Ground state of 22 particles with the logarithmic repulsion −ln r on an open cylinder

22 identical classical particles lie on the cylinder ρ = 1, 0 ≤ z ≤ 1 (ρ is the distance from the z axis). Each of the 231 pairs adds v = −ln r, with r the straight-line distance. Enclose the lowest energy E₀ over all configurations.

Bounds, including the cost of any other n, are rounded outwards (lower ones down, upper ones up). Gaps come from the printed bounds.

The tangent in r² at r = 1.62 gives v ≥ 0.017573 − 0.19052r² (rounded outwards). All points lie in a ball of squared radius 1.25, so Σ_pairs r² ≤ 605, and E₀ ≥ −111.3. A regular 22-gon at ρ = 1 has the distances 0.285, 0.563, 0.831, 1.081, 1.31, 1.511, 1.683, 1.819, 1.919, 1.98, 2. Unrounded, they give v = 1.2566, 0.57365, 0.18533, −0.078147, −0.26981, −0.41310, −0.52028, −0.59843, −0.65180, −0.68292, −0.69315, so E₀ ≤ −34.0.

The best of 600 numerical descents (point group D11d), with its particles grouped by place on the meridian, and with distances and energies from the unrounded positions:
particles | ρ | z | azimuths φ (°) | nearest r | Σv within
11 | 1 | 0 | 0 33 65 98 131 164 196 229 262 295 327 | 0.563 | −13.1884
11 | 1 | 1 | 16 49 82 115 147 180 213 245 278 311 344 | 0.563 | −13.1884
Pairs between rows add −58.2269. The total, verified and rounded up, gives E₀ ≤ −84.6037.

Let K(x, x′) = Σ_m K_m(s, s′) cos m(φ − φ′), s being the place on the meridian. If each K_m is a positive semidefinite form in a few functions of s, then Σ_ij K, with i = j included, is a sum of squares. Subtracting it and sharing the one-body terms among the pairs gives E₀ ≥ 231 min [v − 2K(x, x′) + W(x) + W(x′)] with W = −K(x, x)/21. With functions adapted to the trial configuration above, a semidefinite program picks K at sampled positions, and the minimum is then bounded rigorously on small cells that cover all positions. Its dual, the relaxed optimum, is a pair distribution that no configuration need have. The table gives its (uncertified) particle count and mean z in zones cut midway between the rows above. Gaps are relative to 22a|v′(a)| = 22.0, with a = 0.563 the median nearest distance.
functions for m = 0, 1, … | relaxed optimum | lower bound | gap | seconds
3 2 2 1 | 11 at ≈0, 11 at 1 | −90.80 | 28% | 4.2
4 3 2 2 2 2 | 11 at ≈0, 11 at 1 | −85.558 | 4.3% | 4.1
5 4 4 3 3 3 2 2 2 | 11 at ≈0, 11 at 1 | −84.6395 | 0.16% | 5.0
7 5 5 5 5 5 4 4 4 3 3 2 2 | 11 at ≈0, 11 at 1 | −84.6056 | 0.0086% | 4.8

A harmonic costs nothing on a thin ring where its own sum vanishes. On the trial's first row of 11, the unrounded angles give Σ_ij cos m(φ − φ′) = 0, 0, 0, 0, 0, 0, 0, 0, 0, 0, 121, 0 for m = 1 to 12. Most of the best kernel's gap of 0.0019 is lost in passing from sampled positions to whole cells.

The number n of particles with z < 0.5 is 11 in the trial and 11 in the best kernel's relaxed optimum. Once n is fixed, pairs with two, one or no particles there can have separate minima. For n = 11 a new kernel gives 55 × (−0.3754582) + 121 × (−0.3578971) + 55 × (−0.375447) ≥ −84.6054. One more kernel is made for n = 0 to 10 together and one for n = 12 to 22 together (15 s in all), and each n takes the best bound from any kernel, the earlier ones included:
n | E, at least
0 to 8 | −82.4940
9 | −83.3152
10 | −84.1709
11 | −84.6054
12 | −84.1702
13 | −83.2901
14 to 22 | −82.3949
Every ground state thus has n = 11, and any other n costs at least 0.43 more. In all, −84.6054 ≤ E₀ ≤ −84.6037, a gap of 0.0077% against the tangent's 121%.